Forces and potentials from energy bounds for ¹Σg⁺, ³Σu⁺ and ¹Σu⁺ in two electrons on two charges 3/2 at R = 1.5 bohr

Two electrons move in the continuum around fixed point charges: X(1) and X(2) are a distance R apart, where R = 1.5. In atomic units Ĥ = h₁ + h₂ + 1/r₁₂, with h = −∇²/2 − (3/2)/r_X(1) − (3/2)/r_X(2). Energies omit the Coulomb energy among the centres, (9/4)/1.5 = 1.5. The point group is D∞h, of whose rotations about the z axis only multiples of 45° are used to sort the states. In each of the sectors ¹Σg⁺ (totally symmetric), ³Σu⁺ (transforming like z) and ¹Σu⁺, the levels are E₀ ≤ E₁ ≤ …, with each multiplet counted once. What does an enclosure of E₀ prove about the exact state?

Bounds are rounded outwards (lower ones and ρ down, upper ones up), and the factor 2λ + 2c − s is rounded up. Relative widths come from the printed numbers.

Certified lower bounds on the levels of h include −2.3500 (1σg), −1.5348 (1σu), −0.7851 (2σg), −0.5760 (2σu) and −0.3089 (3σu). Their sums bound the levels of Ĥ, as the repulsion is positive. Bazley's projection, 1/r₁₂ ≥ (Q r₁₂ Q)⁻¹ with Q spanned by the pairs of 37 orbitals, restores part of it:

sector | some low configurations without repulsion | Bazley's E₀ ≥ | Bazley's E₁ ≥
¹Σg⁺ | (1σg)² −4.7000, 1σg 2σg −3.1351, (1σu)² −3.0696 | −3.8990 | −2.7597
³Σu⁺ | 1σg 1σu −3.8848, 1σg 2σu −2.9260, 1σg 3σu −2.6589 | −3.3449 | −2.6501
¹Σu⁺ | 1σg 1σu −3.8848, 1σg 2σu −2.9260, 1σg 3σu −2.6589 | −3.0537 | −2.6272

A normalized ψ of K correlated Gaussians has λ = ⟨Ĥ⟩ and r = (Ĥ − λ)ψ. Even with half its kinetic energy, h is certified to stay above −3.5. So with T the electrons' kinetic energy and any s > 0, Ĥ + c ≥ (T + s)/2 for c = 7 + s/2. Given ρ ≤ E₁ and μ ≥ ⟨r|(Ĥ + c)⁻¹|r⟩, the weighted Temple inequality bounds λ − E₀ by ε = μ(ρ + c)/(ρ − λ). Where Bazley's bound on E₀ is closer, ε is the distance to that. The part χ of ψ orthogonal to the exact state lies above ρ and has ⟨χ|Ĥ − E₀|χ⟩ ≤ ε, so ‖χ‖² ≤ b = ε/(ρ − λ) and ⟨χ|T|χ⟩ ≤ τ = 2ε + (2λ + 2c − s)b. By hydrogen's inequality ⟨χ|1/r|χ⟩ ≤ ‖χ‖‖∇χ‖, its 1/r₁₂ is at most √(bτ), and its Σ1/r over both electrons twice that. For an operator A ≥ 0, √⟨A⟩ obeys the triangle inequality, so the exact mean lies between the two values (√⟨ψ|A|ψ⟩ ± √⟨χ|A|χ⟩)², once the larger is divided by 1 − b. Each step is rounded outwards, with μ covering the rounding of λ, and each ± has one more unit in its last digit for the rounding of the root before it.

¹Σg⁺ has ρ = −2.76, s = 2 and c = 8. Some smaller bases give:

K | λ | μ | ε | b | τ | √(T in ψ) ± √τ | exact T
16 | −3.86471 | 0.00171 | 0.00812 | 0.00736 | 0.0625 | 1.474 ± 0.251 | [1.4, 3.0]
32 | −3.865338 | 0.000156 | 0.000740 | 0.000670 | 0.00569 | 1.4740 ± 0.0756 | [1.95, 2.41]
64 | −3.8653924 | 8.98×10⁻⁶ | 0.0000426 | 3.86×10⁻⁵ | 0.000328 | 1.4741 ± 0.0183 | [2.11, 2.23]

At K = 128 (13 s), λ = −3.86539521 and μ = 7.06×10⁻⁷. Rounding up, ε = 0.00000335, b = 0.00000335/1.10539521 = 3.04×10⁻⁶, τ = 2·0.00000335 + 6.27·3.04×10⁻⁶ = 2.58×10⁻⁵ and √(bτ) = 8.86×10⁻⁶.

A | mean in ψ | its root ± √(bound in χ) | exact mean | relative width
T | 2.172882 | 1.47407 ± 0.00509 | [2.157, 2.188] | 1.4%
1/r₁₂ | 0.746607 | 0.86406 ± 0.00299 | [0.741, 0.752] | 1.5%
Σ1/r_X(1) | 2.261628 | 1.50387 ± 0.00422 | [2.248, 2.275] | 1.2%

³Σu⁺ has ρ = −2.651, s = 2 and c = 8. Some smaller bases give:

K | λ | μ | ε | b | τ | √(T in ψ) ± √τ | exact T
16 | −3.3362 | 0.00133 | 0.0087 | 0.0127 | 0.111 | 1.651 ± 0.335 | [1.7, 4.0]
32 | −3.33680 | 0.000149 | 0.00117 | 0.00171 | 0.0149 | 1.651 ± 0.124 | [2.33, 3.16]
64 | −3.3368642 | 7.96×10⁻⁶ | 0.0000621 | 9.06×10⁻⁵ | 0.000789 | 1.6507 ± 0.0282 | [2.63, 2.82]

At K = 128 (14 s), λ = −3.33686681 and μ = 9.65×10⁻⁷. Rounding up, ε = 0.00000753, b = 0.00000753/0.68586681 = 1.10×10⁻⁵, τ = 2·0.00000753 + 7.33·1.10×10⁻⁵ = 9.57×10⁻⁵ and √(bτ) = 3.25×10⁻⁵.

A | mean in ψ | its root ± √(bound in χ) | exact mean | relative width
T | 2.724888 | 1.65072 ± 0.00980 | [2.692, 2.758] | 2.4%
1/r₁₂ | 0.524191 | 0.72401 ± 0.00572 | [0.515, 0.533] | 3.4%
Σ1/r_X(1) | 2.195315 | 1.48166 ± 0.00808 | [2.171, 2.220] | 2.2%

¹Σu⁺ has ρ = −2.628, s = 2 and c = 8. Some smaller bases give:

K | λ | μ | ε | b | τ | √(T in ψ) ± √τ | exact T
32 | −3.00782 | 0.000488 | 0.00691 | 0.0182 | 0.160 | 1.462 ± 0.401 | [1.1, 3.6]
64 | −3.008005 | 2.91×10⁻⁵ | 0.000412 | 0.00109 | 0.00954 | 1.4620 ± 0.0978 | [1.86, 2.44]
128 | −3.0080155 | 3.01×10⁻⁶ | 0.0000426 | 0.000113 | 0.000989 | 1.4620 ± 0.0316 | [2.04, 2.24]

At K = 256 (62 s), λ = −3.00801646 and μ = 4.61×10⁻⁷. Rounding up, ε = 0.00000652, b = 0.00000652/0.38001646 = 1.72×10⁻⁵, τ = 2·0.00000652 + 7.99·1.72×10⁻⁵ = 0.000151 and √(bτ) = 5.10×10⁻⁵.

A | mean in ψ | its root ± √(bound in χ) | exact mean | relative width
T | 2.13749 | 1.4620 ± 0.0124 | [2.101, 2.174] | 3.4%
1/r₁₂ | 0.710438 | 0.84287 ± 0.00716 | [0.698, 0.723] | 3.5%
Σ1/r_X(1) | 1.95198 | 1.3971 ± 0.0102 | [1.923, 1.981] | 3.0%

The total energy E is E₀ ∈ [λ − ε, λ] plus the centres' own 1.5. The virial theorem gives the force on a uniform stretch, −R dE/dR = E + ⟨T⟩:

state | E | E + ⟨T⟩ | dE/dR | the frame tends to
¹Σg⁺ | [−2.3654, −2.3653] | [−0.2084, −0.1773] | [0.118, 0.139] | shrink
³Σu⁺ | [−1.8369, −1.8368] | [0.8551, 0.9212] | [−0.615, −0.570] | expand
¹Σu⁺ | [−1.5081, −1.5080] | [0.5929, 0.6660] | [−0.444, −0.395] | expand

The exact means are ordered (with overlapping ones in braces) as follows.
T: {¹Σu⁺, ¹Σg⁺} < ³Σu⁺
1/r₁₂: ³Σu⁺ < ¹Σu⁺ < ¹Σg⁺
Σ1/r_X(1): ¹Σu⁺ < ³Σu⁺ < ¹Σg⁺